The one-dimensional soft-Coulomb model of [Li–H]⁺

Three electrons on a continuous line repel by w(r) = 1/√(r² + 1), in atomic units. Fixed nuclei of charges 3 and 1 at x = −0.75 and 0.75 attract each with v(x) = −3/√((x + 0.75)² + 1) − 1/√((x − 0.75)² + 1). E is the lowest doublet, and E′ the second doublet. Nuclear repulsion is not included.

Bounds, including those on v, orbital energies and Onsager's cost, are rounded outwards (lower ones down, upper ones up). Gaps and the percentage recovered come from the printed numbers.

Cutting the line at ±14 with Neumann conditions can only lower E, and v ≥ −0.294 outside. With one, two or three electrons out there, their repulsion dropped and the rest bounded as below, the energy is at least −5.131 − 0.294 = −5.425, −2.950 − 2 × 0.294 = −3.538 or −3 × 0.294 = −0.882. So a lower bound for |x| < 14 holds on the whole line, up to −5.425.

At the nuclei, v(−0.75) = −3 − 1/√3.25 = −3.555 and v(0.75) = −3/√3.25 − 1 = −2.664. Inside the cuts, orbitals 1 to 8 have energies of at least −2.950, −2.005, −1.367, −0.961, −0.708, −0.540, −0.426, −0.350. Dropping w gives E ≥ −2 × 2.950 − 2.005 = −7.905.

Onsager: w is positive definite, so the three electrons with countercharges 1.6 and 0.9 at −0.75 and 0.75 have energy ≥ 0, self-terms included. In place of their repulsion, v becomes −1.4/√((x + 0.75)² + 1) − 0.1/√((x − 0.75)² + 1), at a cost of ½(3 + 1.6² + 0.9²)w(0) + 1.44w(1.5) ≤ 3.984. The new levels inside the cuts give E ≥ −2 × 1.049 − 0.513 − 3.984 = −6.595, recovering 70% of w's effect (about 1.87).

A preliminary trial state gives E ≤ −6.03. Bazley's inequality w ≥ P[P(w + c)⁻¹P]⁻¹P − c holds for any projection P and shift c > 0. If P keeps the orbital products with energy under the cutoff −6.03 + 3c, all others stay at or above −6.03, and a finite matrix gives the bound. Projected singly, the pairs in the orbitals (1,1,2), even or odd under exchange, would trade means for harmonic means:
pair | number | ⟨w⟩ | 1/⟨1/(w + 0.2)⟩ − 0.2
(1,1) even | 1 | 0.788 | 0.748
(1,2) odd | 1.5 | 0.636 − 0.100 ≈ 0.536 | 0.501
(1,2) even | 0.5 | 0.636 + 0.100 ≈ 0.736 | 0.682
First order is about −7.905 + 0.788 + 1.5 × 0.536 + 0.5 × 0.736 ≈ −5.945. The cutoff −5.43 keeps 24 doublets and gives −6.051. The best trial state's main configurations in the first eight orbitals have these uncertified weights.
orbitals | energy | in that matrix's lowest state | in the best trial state
(1,1,2) | −2 × 2.950 − 2.005 = −7.905 | 0.9216 | 0.9154
(1,1,4) | −2 × 2.950 − 0.961 = −6.861 | 0.0462 | 0.0478
(1,2,3) | −2.950 − 2.005 − 1.367 = −6.322 | 0.0223 | 0.0252
(1,1,3) | −2 × 2.950 − 1.367 = −7.267 | 0.0074 | 0.0076
(1,1,6) | −2 × 2.950 − 0.540 = −6.440 | 0.0011 | 0.0013
(1,2,5) | −2.950 − 2.005 − 0.708 = −5.663 | 0.0004 | 0.0005
(1,1,8) | −2 × 2.950 − 0.350 = −6.250 | 0.0002 | 0.0003
all others | – | 0.0008 | 0.0019

Rayleigh–Ritz with walls at ±14 gives upper bounds, and gaps are relative to w's effect, 1.87.
c | cutoff | Neumann states | lower | upper | gap | time
0.2 | −5.43 | 24 | −6.051 | −6.029 | 1.2% | 40 ms
0.5 | −4.53 | 68 | −6.0385 | −6.0315 | 0.37% | 50 ms
1 | −3.03 | 286 | −6.0344 | −6.0323 | 0.11% | 0.097 s
1.5 | −1.53 | 839 | −6.03337 | −6.03265 | 0.039% | 0.41 s
So −6.03337 ≤ E ≤ −6.03265. The trial state has ⟨Σw⟩ ≈ 1.77 and largest natural occupations 1.991, 0.999, 0.008, 0.002, with 1.90 and 1.10 electrons nearest to x = −0.75 and 0.75.

The same method encloses the other state.
state | bound without w (inside the cuts) | main orbitals and weight | lower | upper | minus E
second doublet | −7.267 | (1,1,3), 79% | −5.63702 | −5.63639 | [0.39563, 0.39698]

Moving the two nuclei gives:
distance | nuclear repulsion | that plus E | E′ − E
0.5 | 3w(0.5) = 2.6833 | [−3.71117, −3.71023] | [0.36921, 0.37235]
1 | 3w(1) = 2.1213 | [−4.1163, −4.1139] | [0.3837, 0.3882]
1.5 | 3w(1.5) = 1.664101 | [−4.36927, −4.36854] | [0.39563, 0.39698]
2 | 3w(2) = 1.3416 | [−4.4923, −4.4904] | [0.3975, 0.4012]
3 | 3w(3) = 0.9487 | [−4.5702, −4.5685] | [0.3858, 0.3893]
The total falls at each step outwards.